From DQ towards DQG, one inequality at a time: triplet AlSi⁻ at 3.9 Å, (8e, 8o)

The bond is stretched from 2.31 to 3.9 Å. H is the Coulomb Hamiltonian of 8 electrons in the 8 natural orbitals of a ³B₂ CASSCF/cc-pVTZ solution, with 10 inner orbitals (6 a₁, 2 b₁, 2 b₂) kept full. This finite model is defined by its integrals in double precision, and its lower bounds say nothing about the continuum.

Orbitals (C2v labels; main atomic weights):
1 (a₁): Si 3sσ
2 (a₁): Al 3sσ
3 (b₁): π; Al 3p 51%, Si 3p 47%
4 (a₁): σ; Si 3p 81%, Al 3p 17%
5 (b₂): Si 3pπ
6 (b₁): π*; Si 3p 51%, Al 3p 47%
7 (b₂): Al 3pπ
8 (a₁): σ*; Al 3p 60%, Si 3p 11%, non-valence 27%

The determinant Φ with occupations |22211000⟩ and unpaired spins up lies at −530.6894 hartree. E is H's lowest triplet eigenvalue, in millihartree (mEh) from there, and −E will be called the correlation energy. Starting from the DQ lower bound, how much does each short violated inequality of type G buy?

Energy bounds are rounded outwards (lower ones down, upper ones up). The gaps and percentages that follow come from the printed numbers.

⟨H⟩ is linear in the one- and two-electron density matrices (the moments), so its minimum under conditions that every state obeys is a lower bound, here certified in interval arithmetic. The minimizing moments are called the optimum. With annihilators a, occupations n = a†a and their total N, ⟨B†B⟩ ≥ 0 for any linear combination B of monomials aa (D), a†a† (Q) or a†a (G). With S_z = S = 1, the sum rules are ⟨X(N↑ − 5)⟩ = ⟨X(N↓ − 3)⟩ = ⟨XS₊⟩ = 0 for X = 1 or a†a.

Full CI (592 ³B₂ functions) gives a state Ψ with the leading weights |22211000⟩ 0.446, |22111100⟩ 0.266, |22011200⟩ 0.232, |21111101⟩ 0.013, |20211020⟩ 0.011, |20111120⟩ 0.0063 and occupations 1.997, 1.912, 1.223, 1.000, 1.000, 0.778, 0.048, 0.042. With such a weight, Φ may lie well above the Hartree–Fock determinant, which would make relative gaps look smaller. Ψ proves E ≤ −109.05 and is numerically exact, so a lower bound's gap to that is its own slack. DQ gives E ≥ −1050.8, a gap of 864% of the correlation energy, and DQG gives E ≥ −119.62 (9.7%, in 0.9 s). Each step below finds a few monomials that expose a violation in the last optimum, imposes the condition on all their combinations (a small block of its matrix), and minimizes again. Progress is given as a share of the way from DQ to DQG. Moments are uncertified, and those of the DQ optimum include the occupations 1.000, 1.000, 1.000, 1.000, 1.000, 1.000, 1.000, 1.000.

Step 1. The optimum violates G on orbitals 5 [Si 3pπ] and 7 [Al 3pπ]. For B = a†₅↑a₇↓, B†B = (1−n₅↑)n₇↓ = n₇↓ − n₅↑n₇↓ has the mean 0.002 in Ψ, but −1.474 in that optimum. Then E ≥ −1038.6, up by 12.2, and 1.3% of the way.

Step 2. The optimum violates G on orbitals 5 [Si 3pπ] and 7 [Al 3pπ]. For B = a†₇↑a₅↓, B†B = n₅↓(1−n₇↑) = n₅↓ − n₅↓n₇↑ has the mean 0.076 in Ψ, but −1.459 in that optimum. Then E ≥ −1026.9, up by 11.7, and 2.6% of the way.

Step 3. The optimum violates G on orbitals 4 [σ] and 8 [σ*]. For B = a†₄↑a₈↓, B†B = (1−n₄↑)n₈↓ = n₈↓ − n₄↑n₈↓ has the mean 0.001 in Ψ, but −0.716 in that optimum. Then E ≥ −1025.4, up by 1.5, and 2.7% of the way.

Step 4. The optimum violates G on orbitals 4 [σ] and 8 [σ*]. For B = a†₈↑a₄↓, B†B = n₄↓(1−n₈↑) = n₄↓ − n₄↓n₈↑ has the mean 0.062 in Ψ, but −0.830 in that optimum. Then E ≥ −1024.0, up by 1.4, and 2.9% of the way.

Step 5. The optimum violates G on orbitals 1 [Si 3sσ], 4 [σ] and 7 [Al 3pπ]. Take B₁ = a†₇↓a₁↑ and B₂ = a†₇↓a₄↑.
rounded mean of | Ψ | after step 4
B₁†B₁ = n₁↑(1−n₇↓) = n₁↑ − n₁↑n₇↓ | 0.976 | −0.062
B₂†B₂ = n₄↑(1−n₇↓) = n₄↑ − n₄↑n₇↓ | 0.912 | −0.112
B₁†B₂ = (1 − n₇↓)a†₁↑a₄↑ | −0.001 | −0.503
The last column's −0.112 for B₂ is already impossible, and the cross term makes it worse. For B = B₁ + B₂, ⟨B†B⟩ = −0.062 − 0.112 − 2×0.503 = −1.180, against 1.886 in Ψ. Then E ≥ −1023.0, up by 1.0, and 3.0% of the way.

Step 6. The optimum violates G on orbitals 3 [π] and 6 [π*]. Take B₁ = a†₃↑a₆↓ and B₂ = a†₆↑a₃↓.
rounded mean of | Ψ | after step 5
B₁†B₁ = (1−n₃↑)n₆↓ = n₆↓ − n₃↑n₆↓ | 0.244 | 0.021
B₂†B₂ = n₃↓(1−n₆↑) = n₃↓ − n₃↓n₆↑ | 0.467 | 0.020
B₁†B₂ = a†₆↓a₃↑a†₆↑a₃↓ = −a†₆↑a†₆↓a₃↓a₃↑ | 0.336 | 0.617
In the last column the cross term's size exceeds the Cauchy–Schwarz limit √(0.021×0.020) = 0.020. For B = B₁ − B₂, ⟨B†B⟩ = 0.021 + 0.020 − 2×0.617 = −1.193, against 0.039 in Ψ. Then E ≥ −1021.8, up by 1.2, and 3.1% of the way.

Step 7. The optimum violates G on orbitals 1 [Si 3sσ], 2 [Al 3sσ], 5 [Si 3pπ] and 7 [Al 3pπ]. Take B₁ = a†₇↑a₅↓ and B₂ = a†₂↑a₁↓.
rounded mean of | Ψ | after step 6
B₁†B₁ = n₅↓(1−n₇↑) = n₅↓ − n₅↓n₇↑ | 0.076 | 0.000
B₂†B₂ = n₁↓(1−n₂↑) = n₁↓ − n₁↓n₂↑ | 0.044 | −0.057
B₁†B₂ = a†₅↓a₇↑a†₂↑a₁↓ = a†₂↑a†₅↓a₇↑a₁↓ | 0.001 | −0.766
The last column's −0.057 for B₂ is already impossible, and the cross term makes it worse. For B = B₁ + B₂, ⟨B†B⟩ = 0.000 − 0.057 − 2×0.766 = −1.589, against 0.122 in Ψ. Then E ≥ −1020.5, up by 1.3, and 3.3% of the way.

Step 8. The optimum violates G on orbitals 4 [σ] and 7 [Al 3pπ]. For B = a†₇↑a₄↓, B†B = n₄↓(1−n₇↑) = n₄↓ − n₄↓n₇↑ has the mean 0.065 in Ψ, but −0.559 in that optimum. Then E ≥ −1019.0, up by 1.5, and 3.4% of the way.

Step 9. The optimum violates G on orbitals 2 [Al 3sσ] and 5 [Si 3pπ]. For B = a†₅↑a₂↓, B†B = n₂↓(1−n₅↑) = n₂↓ − n₂↓n₅↑ has the mean 0.074 in Ψ, but −0.514 in that optimum. Then E ≥ −1018.8, up by 0.2, and 3.4% of the way.

Step 10. The optimum violates G on orbitals 1 [Si 3sσ], 2 [Al 3sσ], 4 [σ] and 8 [σ*]. Take B₁ = a†₁↑a₈↓ and B₂ = a†₄↑a₂↓.
rounded mean of | Ψ | after step 9
B₁†B₁ = (1−n₁↑)n₈↓ = n₈↓ − n₁↑n₈↓ | 0.000 | −0.115
B₂†B₂ = n₂↓(1−n₄↑) = n₂↓ − n₂↓n₄↑ | 0.061 | −0.155
B₁†B₂ = a†₈↓a₁↑a†₄↑a₂↓ = −a†₄↑a†₈↓a₂↓a₁↑ | 0.001 | 0.468
The last column's −0.155 for B₂ is already impossible, and the cross term makes it worse. For B = B₁ − B₂, ⟨B†B⟩ = −0.115 − 0.155 − 2×0.468 = −1.206, against 0.059 in Ψ. Then E ≥ −1016.4, up by 2.4, and 3.7% of the way.

Some later steps, taken in the same way:
step | type | the block's lowest eigenvalue | E ≥ | of the way | gap over −E
15 | G | −0.41 | −1006.3 | 4.8% | 823%
20 | G | −0.36 | −950.3 | 11% | 771%
30 | G | −0.48 | −890.8 | 17% | 717%
40 | G | −0.26 | −863.8 | 20% | 692%

At step 10, withdrawing the block of step 1, 2, 3, 4, 5, 6, 7, 8, 9 or 10 would cost 4.9, under 0.1, under 0.1, 0.5, 2.8, 0.1, 2.6, 1.5, 1.6 or 2.4 mEh. After step 40, the whole matrix still has an eigenvalue of −2.0 in G.